The 4dσ level of NeF¹⁸⁺ at R = 0.4 bohr

An electron in ℝ³ has H = −½Δ − 10/r_A − 9/r_B in atomic units, with A and B fixed 0.4 apart. In ξ = (r_A+r_B)/0.4 and η = (r_B−r_A)/0.4, 4dσ has axial angular momentum m = 0, one node in ξ and 2 nodes in η. We enclose the 4dσ eigenvalue E.

Bounds are rounded outwards (lower ones down, upper ones up). Gaps and percentages come from the printed numbers, unless stated otherwise.

At R = 0 the level is the 4d state of charge 19, at −361/32. 2sσ, 3pσ and 4dσ never cross, so at large R they end at −25/2 (n = 2 on A), −81/8 (n = 2 on B) and −50/9 (n = 3 on A), 4dσ with parabolic numbers n₁ = 1, n₂ = 1.

With E = −(25/2)p², 2r_Ar_B(H−E) splits into
X = −∂(ξ²−1)∂ + p²(ξ²−1) − 7.6ξ on ξ > 1 and Y = −∂(1−η²)∂ + p²(1−η²) − 0.4η on |η| < 1.
Let α be X's second eigenvalue, and β Y's third. Both grow with p, and they cancel at the p of 4dσ. So any p and λ with α ≥ λ ≥ −β prove E ≥ −(25/2)p², and the reverse inequalities prove the reverse.

For a lower bound take p = 1.035 and λ = −6.5, and put ν = 7.6/2p = 760/207 and x = 2.07(ξ−1). Expand in Laguerre functions, f = e^(−x/2) Σ cₖLₖ(x). X is the diagonal 4.14(k+1/2) − ν(ν−1) − 7.6, plus D†D with D = x d/dx + x/2 − 553/207. D†D is a sum of squares that link neighbouring k. Dropping the squares that reach k ≥ 4 can only lower X + 6.5. It leaves a diagonal tail ≥ 7.72 and this form, exact in the proof and rounded here:
−8.838c₀² − 4.698c₁² − 0.5584c₂² + 3.582c₃² + (2.671c₀ + c₁)² + (1.671c₁ + 2c₂)² + (0.6715c₂ + 3c₃)².
Gaussian elimination, here and below on the exact form, gives the pivots −1.70 (c₀), 3.29 (c₁), 0.496 (c₂), 4.39 (c₃). Each negative one counts an eigenvalue under λ, and with one negative pivot, α ≥ −6.5.

On series Σ (2l+1)uₗPₗ(η) of Legendre polynomials, Y − 6.5 has the form Σ [(2l+1)(l²+l−6.9)uₗ² + 0.4(l+1)(uₗ−uₗ₊₁)² + 1.071225(l+1)(l+2)(uₗ−uₗ₊₂)²/(2l+3)]. Dropping the squares that reach l ≥ 6 leaves a tail ≥ 35.1 and this symmetric 6×6 band matrix:
l | diagonal | to l+1 | to l+2 | pivot
0 | −5.786 | −0.4 | −0.7142 | −5.79
1 | −12.21 | −0.8 | −1.285 | −12.2
2 | 0.05054 | −1.2 | −1.836 | 0.185
3 | 42.17 | −1.6 | −2.381 | 35.5
4 | 123.3 | −2 | – | 101
5 | 258.5 | – | – | 258
With 2 negative pivots, β ≥ 6.5 and E ≥ −(25/2)(1.035)² ≥ −13.40.

For an upper bound keep every square, but set the coefficients with k ≥ 4 or l ≥ 6 to zero, which can only raise α and β. At p = 1.03, λ = −6.53 and ν = 380/103, X + 6.53 gives
−8.932c₀² − 4.812c₁² − 0.6918c₂² + 3.428c₃² + (2.689c₀ + c₁)² + (1.689c₁ + 2c₂)² + (0.6893c₂ + 3c₃)² + (−0.3107c₃)²,
with pivots −1.70 (c₀), 3.30 (c₁), 0.322 (c₂), −0.745 (c₃), so α < −6.53. Y − 6.53 gives Σ [(2l+1)(l²+l−6.93)uₗ² + 0.4(l+1)(uₗ−uₗ₊₁)² + 1.0609(l+1)(l+2)(uₗ−uₗ₊₂)²/(2l+3)]:
l | diagonal | to l+1 | to l+2 | pivot
0 | −5.823 | −0.4 | −0.7073 | −5.82
1 | −12.32 | −0.8 | −1.273 | −12.3
2 | −0.1240 | −1.2 | −1.819 | 0.00781
3 | 41.92 | −1.6 | −2.358 | −119
4 | 125.9 | −2 | – | 282
5 | 264.0 | – | – | 264
With 3 negative pivots, β < 6.53 and E < −13.26.

Keeping N Laguerre and L Legendre terms, and tuning p, gives these bounds on E. The spreads are the distances between the two bounds on α, and on β, at the true p.
N | L | α spread | β spread | lower | upper | gap/(−E) | time
0 | 0 | – | – | −20.8 | none | – | 5 ms
3 | 4 | 0.1 | 0.4 | −13.97 | −13.14 | 6.2% | 7 ms
4 | 6 | 0.0006 | 0.0001 | −13.2858 | −13.2846 | 0.0090% | 7 ms
5 | 8 | 3×10⁻⁵ | 7×10⁻⁹ | −13.285260 | −13.285215 | 0.00034% | 6 ms
6 | 8 | 2×10⁻⁶ | 7×10⁻⁹ | −13.2852447 | −13.2852407 | 3.0×10⁻⁵% | 7 ms
8 | 8 | 5×10⁻⁸ | 7×10⁻⁹ | −13.285243150 | −13.285243060 | 6.8×10⁻⁷% | 8 ms
The first row, with no squares, solves 6p + 3.8/p − 14.44/p² = 2. With long cuts but one whole group of squares omitted, the bound is −18.9 without D†D (42% too low), −14.26 without p²(1−η²) (7.3% too low) and −13.99 without 0.4(1−η) (5.3% too low).

Uncertified, the eigenfunctions of X and Y for 4dσ have ⟨ξ⟩ = 2.313, ⟨ξ²⟩ = 7.959, ⟨η⟩ = −0.015 and ⟨η²⟩ = 0.502. So ⟨1/r_A⟩ = 5(2.313 − 0.015)/(7.959 − 0.502) = 1.54, ⟨1/r_B⟩ = 5(2.313 + 0.015)/(7.959 − 0.502) = 1.56. Their unrounded values give ⟨−½Δ⟩ = 16.2 and, by the virial theorem, dE/dR = −7.2.

Stretching NeF¹⁸⁺ in 4dσ, cuts that reach a gap of 0.01% before rounding give:
R | p | N | L | E
0.2 | 0.48 | 5 | 5 | [−11.745, −11.744]
0.4 | 1.0 | 4 | 6 | [−13.286, −13.284]
0.6 | 1.6 | 4 | 7 | [−14.005, −14.004]
1 | 2.6 | 4 | 7 | [−13.233, −13.231]
1.5 | 3.6 | 4 | 8 | [−11.543, −11.541]
3 | 6.2 | 4 | 11 | [−8.5291, −8.5288]
At R = 0.6 the level is below both its limits, so neither −361/32 nor −50/9 bounds it from below.